A local energy with a node for a linear-plus-quadratic potential in three dimensions

(a) A particle in three dimensions has H = −∇² + V with V = 9r² − r/2 (ħ²/2m = 1). E₀ < E₁ < … are its levels with angular momentum ℓ = 1. Bound the excited level E₁.
(b) As in (a), with V = 9r² − r.

Bounds are rounded outwards (lower ones down, upper ones up). Gaps and percentages come from the rounded numbers as printed.

(a) Writing ψ = rYf(r), with Y a spherical harmonic, makes f a radial function in 5 dimensions, with ∇²f = f″ + 4f′/r and weight r⁴.

Let ξ = P exp(−∫W dr) have one node. States that vanish at ξ's node form a subspace of codimension one, on which Barta's argument works on each side, so E₁ ≥ inf U with U = Hξ/ξ = V + div W − W² + (2WP′ − ∇²P)/P and div W = W′ + 4W/r. W is chosen to cancel the pole, and primes mean d/dr.

Take P = r − 13/15 and W = 450r/169. Then
  2WP′ − ∇²P = 900r/169 − 4/r = (900/169 + 60/(13r))(r − 13/15)
  V + div W − W² = 54549r²/28561 − r/2 + 2250/169
  U = 54549r²/28561 − r/2 + 3150/169 + 60/(13r)
  r(U − 73/3) = 54549r³/28561 − r²/2 − 2887r/507 + 60/13 = (54549/28561)r(r − 4/3)² + (262367/57122)(r − 1)² + 8270r/85683 + 1273/57122 ≥ 0
so E₁ ≥ 73/3 > 24.33.

Take P = r − 11/12 and W = 3r − 25/44. Then
  2WP′ − ∇²P = 6r − 25/22 − 4/r = (6 + 48/(11r))(r − 11/12)
  V + div W − W² = 32r/11 + 28415/1936 − 25/(11r)
  U = 32r/11 + 40031/1936 + 23/(11r)
  r(U − 51/2) = 32r²/11 − 9337r/1936 + 23/11 = (32/11)(r − 5/6)² + 149r/5808 + 7/99 ≥ 0
so E₁ ≥ 51/2 = 25.5.

Upper bound. The eigenvalues of H on any two-dimensional subspace, its Ritz values, lie above E₀ and E₁ in turn. Take φ = r² e^(−5r) and the orthogonal χ = (r − 9/10)φ. Matrix elements are taken as (g, Hh) = ∫(g′h′ + Vgh). Averaging over the normalized φ², ⟨rⁿ⁺¹⟩/⟨rⁿ⟩ = (n + 9)/10, so ⟨1/r²⟩ = 25/14, ⟨1/r⟩ = 5/4, ⟨r⟩ = 9/10, ⟨r²⟩ = 9/10, ⟨r³⟩ = 99/100 and ⟨r⁴⟩ = 297/250. Then
  (φ, Hφ) = ⟨9r² − r/2 + 25 − 20/r + 4/r²⟩ = 81/10 − 9/20 + 25 − 25 + 50/7 = 2071/140
  (φ, Hχ) = ⟨9r³ − 43r²/5 + 509r/20 − 95/2 + 24/r − 18/(5r²)⟩ = 891/100 − 387/50 + 4581/200 − 95/2 + 30 − 45/7 = 41/280
  (χ, Hχ) = ⟨9r⁴ − 167r³/10 + 3319r²/100 − 15081r/200 + 297/4 − 27/r + 81/(25r²)⟩ = 2673/250 − 16533/1000 + 29871/1000 − 135729/2000 + 297/4 − 135/4 + 81/14 = 34317/14000
  ‖χ‖² = ⟨r² − 9r/5 + 81/100⟩ = 9/10 − 81/50 + 81/100 = 9/100
The Ritz values solve (E − 2071/140)(E − 3813/140) = 1681/7056, so E₀ ≤ 1471/70 − √((871/140)² + 1681/7056) < 14.78 and E₁ ≤ 1471/70 + √((871/140)² + 1681/7056) < 27.26.

So 25.50 ≤ E₁ ≤ 27.26, a gap of 15% of the spacing E₁ − E₀ (11.9). Numerically (uncertified) E₁ ≈ 26.434. On the same scale the lower bounds 24.33 and 25.50 miss it by 18% and 7.8%, and the upper by 6.9%.

(b) Take P = r − 7/8 and W = 128r/49. Then
  2WP′ − ∇²P = 256r/49 − 4/r = (256/49 + 32/(7r))(r − 7/8)
  V + div W − W² = 5225r²/2401 − r + 640/49
  U = 5225r²/2401 − r + 128/7 + 32/(7r)
  r(U − 95/4) = 5225r³/2401 − r² − 153r/28 + 32/7 = (5225/2401)r(r − 1)² + (8049/2401)(r − 7/6)² + 1745r/9604 + 5/588 ≥ 0
so E₁ ≥ 95/4 = 23.75.

Take P = r − 11/12 and W = 3r − 25/44. Then
  2WP′ − ∇²P = 6r − 25/22 − 4/r = (6 + 48/(11r))(r − 11/12)
  V + div W − W² = 53r/22 + 28415/1936 − 25/(11r)
  U = 53r/22 + 40031/1936 + 23/(11r)
  r(U − 301/12) = 53r²/22 − 25591r/5808 + 23/11 = (53/22)(r − 11/12)² + 61r/5808 + 211/3168 ≥ 0
so E₁ ≥ 301/12 > 25.08.

Upper bound. Take φ = r² e^(−5r) and the orthogonal χ = (r − 9/10)φ. Averaging over the normalized φ², ⟨rⁿ⁺¹⟩/⟨rⁿ⟩ = (n + 9)/10, so ⟨1/r²⟩ = 25/14, ⟨1/r⟩ = 5/4, ⟨r⟩ = 9/10, ⟨r²⟩ = 9/10, ⟨r³⟩ = 99/100 and ⟨r⁴⟩ = 297/250. Then
  (φ, Hφ) = ⟨9r² − r + 25 − 20/r + 4/r²⟩ = 81/10 − 9/10 + 25 − 25 + 50/7 = 502/35
  (φ, Hχ) = ⟨9r³ − 91r²/10 + 259r/10 − 95/2 + 24/r − 18/(5r²)⟩ = 891/100 − 819/100 + 2331/100 − 95/2 + 30 − 45/7 = 71/700
  (χ, Hχ) = ⟨9r⁴ − 86r³/5 + 3409r²/100 − 7581r/100 + 297/4 − 27/r + 81/(25r²)⟩ = 2673/250 − 4257/250 + 30681/1000 − 68229/1000 + 297/4 − 135/4 + 81/14 = 4203/1750
  ‖χ‖² = ⟨r² − 9r/5 + 81/100⟩ = 9/10 − 81/50 + 81/100 = 9/100
The Ritz values solve (E − 502/35)(E − 934/35) = 5041/44100, so E₀ ≤ 718/35 − √((216/35)² + 5041/44100) < 14.34 and E₁ ≤ 718/35 + √((216/35)² + 5041/44100) < 26.70.

So 25.08 ≤ E₁ ≤ 26.70, a gap of 14% of the spacing E₁ − E₀ (11.7). Numerically (uncertified) E₁ ≈ 25.865. On the same scale the lower bounds 23.75 and 25.08 miss it by 18% and 6.7%, and the upper by 7.1%.